Weighted clusters for the spin-1/2 XXZ model on the face-centred cubic lattice, Δ = 3

Spins 1/2 sit on the infinite face-centred cubic lattice. Its 3D cell has one site (A), and A(1,0,0) is A shifted by (1,0,0) cells. Each cell's six bonds are equivalent, with J = 1: A–A(1,0,0), A–A(0,1,0), A–A(0,0,1), A–A(1,−1,0), A–A(1,0,1), A–A(0,1,1).
H = Σ J (SˣᵢSˣⱼ + SʸᵢSʸⱼ + Δ SᶻᵢSᶻⱼ) counts each bond once, with Δ = 3 and ħ = 1. Bound the ground-state energy per site, e.

Bounds are rounded outwards (lower ones down, upper ones up), and a tiny safety margin can shift even round values. Gaps and percentages come from the printed numbers.

Let t be the mean of ⟨SˣSˣ + SʸSʸ⟩ over the bonds and z that of ⟨SᶻSᶻ⟩ over the bonds. Then e = 6t + 18z. One bond splits by its total Sᶻ, with levels −1.25, −0.25, 0.75. Term by term, e ≥ −6 × 1.25 = −7.5000.

Any state bounds e from above. These repeat a unit along the given cell vectors, perhaps with commuting or disjoint gates on top, so that interval arithmetic can evaluate them on the infinite lattice.
optimized unit | repeated by | e ≤
two unentangled spins | (1,0,0) (1,−1,1) (0,1,1) | −1.5 + 10⁻⁶
two spins with 12 commuting gates exp(−iθSᶻSᶻ), one a bond, in local axes | (1,0,0) (1,−1,1) (0,1,1) | −1.5876
one 16-site cluster | (3,0,1) (1,−2,1) (0,2,2) | −1.5494
one 16-site cluster joined by four 4-site gates | (3,0,1) (1,−2,1) (0,2,2) | −1.5698

For Anderson's cluster bound, spread one cell's total couplings, 6 for t and 18 for z, over the matching terms in a cluster, to make an operator W. Averaged over its symmetry copies, ⟨W⟩ = e in the ground state, so e ≥ λ for its lowest eigenvalue λ. The weights can be tuned, and other terms added with weights that cancel over equivalent places, since neither changes that average. These are six of 49 clusters tried with tuned weights, each the best trade-off of bound and simplicity in its size range, except II, picked as a weaker contrast:
I, a triangle with two of its 22 neighbours: A, A(1,0,0), A(0,0,−1), A(0,1,0), A(0,−1,−1)
II, a square with two of its 26 neighbours: A, A(1,0,0), A(1,1,1), A(0,1,1), A(0,1,0), A(1,0,1)
III, a triangle with one of its 22 neighbours and three further sites: A, A(1,0,0), A(0,0,−1), A(0,1,0), A(0,2,0), A(−1,2,0), A(0,2,1)
IV, a triangle with six of its 22 neighbours: A, A(1,0,0), A(0,0,−1), A(0,1,0), A(0,−1,−1), A(1,−1,0), A(1,−1,−1), A(1,0,1), A(1,0,−1)
V, A with eleven of its twelve neighbours: A, A(−1,0,0), A(0,1,1), A(0,−1,−1), A(0,−1,0), A(0,0,1), A(−1,1,0), A(−1,0,−1), A(0,1,0), A(0,0,−1), A(1,−1,0), A(1,0,1)
VI, A with its twelve neighbours: A, A(1,0,0), A(−1,0,0), A(0,1,0), A(0,−1,0), A(0,0,1), A(0,0,−1), A(1,−1,0), A(−1,1,0), A(1,0,1), A(−1,0,−1), A(0,1,1), A(0,−1,−1)

The table has certified lower bounds on e, with the number of free weights in brackets. The gap is from a row's best bound to the best trial state's energy, relative to that energy's magnitude, 1.5876.
cluster | sites | bonds | equal weights | tuned weights | added pair terms | added four-site terms | gap | seconds
I | 5 | 8 | −2.6754 | −2.2059 (8) | none free | −2.0308 (14) | 28% | 0.1
II | 6 | 12 | −2.5001 | none free | none free | none free | 57% | 0.2
III | 7 | 12 | −2.1404 | −1.9470 (2) | none free | −1.9466 (3) | 23% | 0.4
IV | 9 | 21 | −2.0351 | −1.8312 (22) | −1.8158 (34) | not run | 14% | 0.9
V | 12 | 31 | −1.9265 | −1.7130 (18) | −1.7121 (36) | not run | 7.8% | 4
VI | 13 | 36 | −1.7819 | −1.6902 (2) | none free | not run | 6.5% | 2
On VI, tuned weights close 47% of the gap from −1.7819 and added pair terms none. The 5 sites of I beat the 6 of II by 0.4693.

Number the sites of III from 1 to 7. Each row's terms share its weight evenly.
for | terms | equal weight | mean in a ground state of that W | tuned weight
t | 1–2, 1–3, 2–3, 5–6, 5–7, 6–7 | 3 | −0.167 | 1.18
t | 1–4, 2–4, 3–4, 4–5, 4–6, 4–7 | 3 | −0.081 | 4.82
z | 1–2, 1–3, 2–3, 5–6, 5–7, 6–7 | 9 | −0.083 | 5.54
z | 1–4, 2–4, 3–4, 4–5, 4–6, 4–7 | 9 | −0.072 | 12.46
Equal weights let t be −0.167 on 1–2 but −0.081 on the equivalent 1–4. Tuning gives these two terms the weights 0.20 and 0.80, and both means become −0.106 in a mixture of the tuned W's lowest states. For total Sᶻ = 1/2, 3/2, 5/2, 7/2, W's lowest levels are −1.9470, −1.9462, −1.9372, 4.5000. With these rounded weights, interval Cholesky factorization proves W ≥ −1.9471, so e ≥ −1.9471. The table's −1.9470 comes from a separate certificate, with the weights tuned to seven decimals.

The best lower bound is the table's entry for VI with tuned weights, whose certificate isn't printed. So −1.6902 ≤ e ≤ −1.5876, which is 0.0876 to 0.1902 below the unentangled state's −1.5. Diagonalizing 15 sites with periods (2,1,1) (2,−2,1) (1,−2,−2) gives an uncertified −1.0622, which the upper bound rules out for the infinite lattice.
uncertified mean | optimum of cluster VI | best trial state | difference × coefficient in e
t | −0.0541 | −0.0258 | 0.1698
z | −0.0759 | −0.0796 | −0.0666
The last column adds up to 0.1032, which differs from cluster VI's gap of 0.1026 owing to rounding.

Retuning cluster V, without added terms, at other values of Δ gives these bounds, beside its uncertified means:
Δ | e ≥ | t | z
0 | −0.6771 | −0.11 | −0.03
1 | −0.9065 | −0.10 | −0.05
2 | −1.2774 | −0.07 | −0.07
4 | −2.1737 | −0.05 | −0.08
5 | −2.6469 | −0.04 | −0.08
7 | −3.6123 | −0.03 | −0.08
Used as a trial state at another Δ, the original ground state has energy e + (6z)(Δ − 3), which can't be below that row's bound. Since e ≤ −1.5876, Δ = 7 gives z ≥ (−3.6123 + 1.5876)/24 ≥ −0.085 and Δ = 1 gives z ≤ (−0.9065 + 1.5876)/(−12) ≤ −0.056.